Building a superpotential for a Coulomb, logarithmic and linear potential for strangeonium, one function at a time

In the continuum in three dimensions, H = −2∇² + V(r), in GeV and GeV⁻¹, for two quarks of mass 0.5, with V(r) = −0.25/r + 0.4 ln r + 0.1r. Bound the lowest level E with ℓ = 0 and with ℓ = 1 by factorizing H. Errors are relative to the kinetic energy.

Bounds are rounded outwards (lower ones down, upper ones up). Errors come from the printed numbers, unless stated otherwise.

For ℓ = 0 and any φ(r), let A = d/dr − 1/r + φ. On reduced radial functions H = 2A†A + L, where L = V + 2(φ′ + 2φ/r − φ²), so E ≥ inf L (Barta), as A†A ≥ 0. If the solution of Au = 0 has a finite norm and energy, it gives the upper bound ⟨L⟩. Maximizing inf L is a convex problem. Of 32 candidate terms, each step adds the one that does best and can be rounded and proved in interval arithmetic, with near ties going to the shorter formula. A few of the others, picked by rank, are compared with it, using unrounded and uncertified optima. The tables give each step's bounds, L at a few radii, and the time to round and prove the lower bound. Errors are measured from the middle of the node count's interval.

1. Alone, √(1 + r) leaves an error of 12%. Using a constant instead would make it 3.5 times as large, and using 1/(10 + r) instead would make it 4.9 times as large. With φ = 0.223√(1 + r), L = −0.25/r − 0.099458 + 0.000542r + 0.892√(1 + r)/r + 0.4 ln r + 0.223/√(1 + r) ≥ 0.953, tightest at r ≈ 2.2. Here u = r exp(−223(1 + r)^(3/2)/1500).
2. Adding r e^(−0.1r) removes 86% of the error. That gain would be 98% as large with r/√(25 + r²), 2.7% with √r and under 1% with 1/r. With φ = 0.144√(1 + r) + 0.0733r e^(−0.1r), L = −0.25/r − 0.041472 + 0.058528r + 0.576√(1 + r)/r + 0.4 ln r − 0.0422208r√(1 + r)e^(−0.1r) + 0.4398e^(−0.1r) − 0.01466r e^(−0.1r) + 0.144/√(1 + r) − 0.01074578r²e^(−0.2r) ≥ 0.9953, tightest at r ≈ 1.5 and 4.6. Here u = r exp(−0.096(1 + r)^(3/2) + 7.33e^(−0.1r) + 0.733r e^(−0.1r)).
3. Adding 1/(1 + r) removes 92% of the error. That gain would be 64% as large with r e^(−0.25r²), 37% with r/(4 + r²) and under 1% with 1/r. With φ = 0.214√(1 + r) + 0.02434r e^(−0.1r) − 0.1379/(1 + r), φ′ = 0.107/√(1 + r) + 0.002434(10 − r)e^(−0.1r) + 0.1379/(1 + r)² and L ≥ 1.00159, tightest at r ≈ 1.7 and 3.8.
4. Adding r/√(1 + r²) removes 43% of the error. That gain would be 99% as large with 1/(2 + r). With φ = 0.2236√(1 + r) + 0.019r e^(−0.1r) − 0.14878/(1 + r) − 0.00464r/√(1 + r²), φ′ = 0.1118/√(1 + r) + 0.0019(10 − r)e^(−0.1r) + 0.14878/(1 + r)² − 0.00464/(1 + r²)^(3/2) and L ≥ 1.00183, tightest at r ≈ 0.36, 1.8 and 4.1.

A validated node count gives 1.00214569 < E < 1.00214570, with a kinetic energy near 0.408.
step | lower | error | upper | error | L(0.4) | L(1.6) | L(2.9) | L(4.6) | L(8) | time
1 | 0.953 | 12% | 1.0041 | 0.48% | 1.736 | 0.970 | 0.962 | 1.012 | 1.114 | 20 ms
2 | 0.9953 | 1.7% | 1.00227 | 0.030% | 1.2121 | 0.9957 | 0.9988 | 0.9953 | 1.0420 | 40 ms
3 | 1.00159 | 0.14% | 1.0021504 | 0.0012% | 1.00175 | 1.00162 | 1.00170 | 1.00185 | 1.0166 | 70 ms
4 | 1.00183 | 0.077% | 1.0021471 | 0.00034% | 1.00193 | 1.00186 | 1.00193 | 1.00189 | 1.01017 | 0.1 s

Refitting without one term multiplies the final unrounded error by 22 (√(1 + r)), 56 (r e^(−0.1r)), 13 (1/(1 + r)) and 1.8 (r/√(1 + r²)). At step 3 the dual optimum (uncertified), the lowest-energy distribution that these terms can't rule out, puts probabilities 0.027, 0.321 and 0.652 at r ≈ 0.422, 1.63 and 3.83. Its ⟨r⟩ ≈ 3.03 and ⟨V⟩ ≈ 0.599 compare with the true 3.06 and 0.594.

For ℓ = 1, L = V + 2(φ′ + 4φ/r − φ²).

1. Alone, √(1 + r) leaves an error of 7.3%. Using a constant instead would make it 3.7 times as large, and using 1/(20 + r) instead would make it 4.8 times as large. With φ = 0.2√(1 + r), L = −0.25/r − 0.08 + 0.02r + 1.6√(1 + r)/r + 0.4 ln r + 0.2/√(1 + r) ≥ 1.474, tightest at r ≈ 4.3. Here u = r² exp(−2(1 + r)^(3/2)/15).
2. Adding e^(−0.2r) removes 98% of the error. That gain would be 95% as large with r e^(−0.05r). With φ = 0.2225√(1 + r) − 0.1418e^(−0.2r), L = −0.25/r − 0.0990125 + 0.0009875r + 1.78√(1 + r)/r + 0.4 ln r + 0.126202√(1 + r)e^(−0.2r) + 0.2225/√(1 + r) − 1.1344e^(−0.2r)/r + 0.05672e^(−0.2r) − 0.04021448e^(−0.4r) ≥ 1.50796, tightest at r ≈ 3.1 and 6.5. Here u = r² exp(−89(1 + r)^(3/2)/600 − 0.709e^(−0.2r)).
3. Adding r e^(−0.5r) removes 70% of the error. That gain would be 73% as large with r/(4 + r²). With φ = 0.2233√(1 + r) − 0.165e^(−0.2r) + 0.0147r e^(−0.5r), φ′ = 0.11165/√(1 + r) + 0.033e^(−0.2r) + 0.00735(2 − r)e^(−0.5r) and L ≥ 1.50855, tightest at r ≈ 5.3.

A validated node count gives 1.508800787 < E < 1.508800788, with a kinetic energy near 0.474.
step | lower | error | upper | error | L(1) | L(3.1) | L(4.7) | L(6.7) | L(10) | time
1 | 1.474 | 7.3% | 1.5106 | 0.38% | 2.094 | 1.498 | 1.476 | 1.512 | 1.607 | 10 ms
2 | 1.50796 | 0.18% | 1.5088054 | 0.00097% | 1.5634 | 1.50799 | 1.50828 | 1.50798 | 1.51258 | 40 ms
3 | 1.50855 | 0.053% | 1.50880141 | 0.00013% | 1.51589 | 1.50866 | 1.50857 | 1.50873 | 1.51223 | 70 ms

At step 3 the dual optimum (uncertified), the lowest-energy distribution that these terms can't rule out, puts probabilities 0.19 and 0.81 at r ≈ 2.11 and 5.52. Its ⟨r⟩ ≈ 4.87 and ⟨V⟩ ≈ 1.04 compare with the true 4.88 and 1.03.

These factorizations alone put the excitation energy between 0.50640 and 0.50698.